Proving the ground-state spin of a seven-site cluster with eight bonds as a site energy varies

The seven sites have one orbital each, and the eight bonds are 1–2–3–4–5, 1–3, 3–5, 3–6 and 3–7. The Hamiltonian is H = −Σ tᵢⱼhᵢⱼ + U Σ nᵢ↑nᵢ↓, where hᵢⱼ = Σσ (c†ᵢσ cⱼσ + h.c.) hops along a bond. The hopping tᵢⱼ is 0.5 on 1–2 and 4–5, and 1 on the other bonds, with U = 4.

Let H(λ) be this Hamiltonian with the energy of sites 6 and 7 lowered by λ. E(S) is the finite model's lowest energy with seven electrons and total spin S. Which spin is lowest at each point of 0.5 ≤ λ ≤ 1.5?

Lower bounds are rounded down, intervals where the spin is proved are rounded inwards, and those that contain a crossing outwards. Percentages come from the printed intervals.

Values on a grid prove nothing in between, but each E is a minimum of functions linear in λ, and so is concave. It therefore lies above the chord through any two lower bounds, between their points, and below the straight line ⟨H(λ)⟩ of any one trial state, whose slope is that state's occupation of the shifted sites, with a minus sign. The lower bounds below come from verified Cholesky factorizations (the numbers of multiplets are 784 for S = 1/2 and 392 for S = 3/2; 1.0 s in all), and the lines from the lowest state at each point, rounded upwards.

λ | E(1/2) ≥ | line above E(1/2) | E(3/2) ≥ | line above E(3/2) | other spins ≥
0.5 | −3.6877 | −2.6059 − 2.1632λ | −3.7185 | −2.6908 − 2.0552λ | −3.7048
0.76 | −4.2556 | −2.5789 − 2.2061λ | −4.2562 | −2.6743 − 2.0813λ | −4.2311
0.8 | −4.3440 | −2.5735 − 2.213λ | −4.3395 | −2.6709 − 2.0856λ | −4.3124
1.5 | −5.9393 | −2.4151 − 2.3493λ | −5.8295 | −2.5632 − 2.1775λ | −5.7536

The lines above E(1/2) from λ = 0.8 and 1.5 meet at λ ≈ 1.16214, at a height of −5.1453. The nearest rival chord, under E(3/2), is at −5.1103 there and clears both ends too, so S = 1/2 on that whole interval. Between λ = 0.5 and 0.76, the chord under E(1/2) minus the line −2.6908 − 2.0552λ above E(3/2) goes from 0.0307 to −0.002848, which gives S = 3/2 from 0.5 up to 0.737. The points were chosen one at a time, each near the middle of a long stretch that was still open. Using every interval's chords and the lines from its two ends, they decide this much:

point added | proved | share of the range left open
0.5 and 1.5 | S = 3/2 on (0.5, 0.65); S = 1/2 on (1.05, 1.5) | 40%
0.8 | S = 3/2 on (0.5, 0.754); S = 1/2 on (0.77, 1.5) | 1.6%
0.76 | S = 3/2 on (0.5, 0.7637); S = 1/2 on (0.7654, 1.5) | 0.17%

The quartet and the doublet cross somewhere in 0.7637 ≤ λ ≤ 0.7654. At λ = 0.76 their lines' slopes are −2.0813 and −2.2061, so raising λ favours the doublet.